Local energies for Rydberg atoms with blockade on the Petersen graph

The bonds ⟨ij⟩ are 1–2, 1–5, 1–6, 2–3, 2–7, 3–4, 3–8, 4–5, 4–9, 5–10, 6–8, 6–9, 7–9, 7–10, 8–10. Each atom is 0 or 1 (excited, at energy δ), and bonded atoms are never both excited. Each allowed flip has amplitude −g. Enclose the lowest eigenvalue E₀ for
  (a) g = 3; δ = −4
  (b) g = 3; δ = 4

Bounds are rounded outwards (lower ones down, upper ones up). Percentages come from the rounded numbers as printed.

(a) No off-diagonal element is positive, so by Perron–Frobenius some ground state is nonnegative and has every symmetry. Up to the site permutations (1 2 3 4 9 6)(5 7 8), (1 3)(4 6)(5 8) and (1 10)(2 8)(6 7), the amplitudes (with their weights) are ψ₁ on 0000000000 (1), ψ₂ on 1000000000 (10), ψ₃ on 1010000000 (30), ψ₄ on 1010001000 (10), ψ₅ on 1010000010 (20), ψ₆ on 1010000011 (5). The weight w counts the configurations that share an amplitude. H is symmetric for the squared norm Σ wψ², and ⟨H⟩ = Σ wψ(Hψ)/Σ wψ². On the amplitudes, H acts as
  (Hψ)₁ = −30ψ₂
  (Hψ)₂ = −3ψ₁ − 4ψ₂ − 18ψ₃
  (Hψ)₃ = −6ψ₂ − 8ψ₃ − 3ψ₄ − 6ψ₅
  (Hψ)₄ = −9ψ₃ − 12ψ₄
  (Hψ)₅ = −9ψ₃ − 12ψ₅ − 3ψ₆
  (Hψ)₆ = −12ψ₅ − 16ψ₆
The row sums are −30, −25, −23, −21, −24, −28, so E₀ ≥ −30 (Gershgorin).

For any positive ψ, the lowest level is a weighted average of the entry-by-entry ratios Hψ/ψ, as the overlap of ψ with that nonnegative ground state shows. So the least ratio is a lower bound (Barta), while ⟨H⟩ is an upper bound. ψ = (5, 4, 3, 3, 3, 4) gives Hψ = (−120, −85, −75, −63, −75, −100), with ratios −24, −21.25, −25, −21, −25, −25. The least gives E₀ ≥ −25, and ⟨H⟩ = (−600 − 3400 − 6750 − 1890 − 4500 − 2000)/(25 + 160 + 270 + 90 + 180 + 80) = −3828/161 ≤ −23.7763.

ψ = (14, 11, 10, 8, 12, 18) gives Hψ = (−330, −266, −242, −186, −288, −432), with ratios of about −23.57, −24.18, −24.2, −23.25, −24, −24. The least gives E₀ ≥ −121/5 = −24.2, and ⟨H⟩ = (−4620 − 29260 − 72600 − 14880 − 69120 − 38880)/(196 + 1210 + 3000 + 640 + 2880 + 1620) ≤ −24.0268.

ψ = (52, 41, 37, 28, 44, 66) gives Hψ = (−1230, −986, −890, −669, −1059, −1584), with ratios of about −23.65, −24.05, −24.05, −23.89, −24.07, −24. The least gives E₀ ≥ −1059/44 ≥ −24.0682, and ⟨H⟩ = (−63960 − 404260 − 987900 − 187320 − 931920 − 522720)/(2704 + 16810 + 41070 + 7840 + 38720 + 21780) ≤ −24.0302.

Hence −24.0682 ≤ E₀ ≤ −24.0302, a gap of 0.47% of the trial energy's depth below the best unsymmetrized configuration (at −16). Numerically (uncertified) E₀ ≈ −24.0306, so the lower bound has 99% of the slack.

(b) Now
  (Hψ)₁ = −30ψ₂
  (Hψ)₂ = −3ψ₁ + 4ψ₂ − 18ψ₃
  (Hψ)₃ = −6ψ₂ + 8ψ₃ − 3ψ₄ − 6ψ₅
  (Hψ)₄ = −9ψ₃ + 12ψ₄
  (Hψ)₅ = −9ψ₃ + 12ψ₅ − 3ψ₆
  (Hψ)₆ = −12ψ₅ + 16ψ₆
The row sums are −30, −17, −7, 3, 0, 4, so E₀ ≥ −30.

ψ = (5, 2, 1, 1, 1, 1) gives Hψ = (−60, −25, −13, 3, 0, 4), with ratios −12, −12.5, −13, 3, 0, 4. The least gives E₀ ≥ −13, and ⟨H⟩ = (−300 − 500 − 390 + 30 + 20)/(25 + 40 + 30 + 10 + 20 + 5) = −114/13 ≤ −8.7692.

ψ = (13, 5, 2, 1, 1, 1) gives Hψ = (−150, −55, −23, −6, −9, 4), with ratios of about −11.54, −11, −11.5, −6, −9, 4. The least gives E₀ ≥ −150/13 ≥ −11.5385, and ⟨H⟩ = (−1950 − 2750 − 1380 − 60 − 180 + 20)/(169 + 250 + 120 + 10 + 20 + 5) = −450/41 ≤ −10.9756.

ψ = (67, 25, 10, 4, 5, 3) gives Hψ = (−750, −281, −112, −42, −39, −12), with ratios of about −11.19, −11.24, −11.2, −10.5, −7.8, −4. The least gives E₀ ≥ −11.24, and ⟨H⟩ = (−50250 − 70250 − 33600 − 1680 − 3900 − 180)/(4489 + 6250 + 3000 + 160 + 500 + 45) ≤ −11.0675.

Hence −11.24 ≤ E₀ ≤ −11.0675, a gap of 1.6% of the trial energy's depth below the best unsymmetrized configuration (at 0). Numerically E₀ ≈ −11.0991, so the lower bound has 82% of the slack.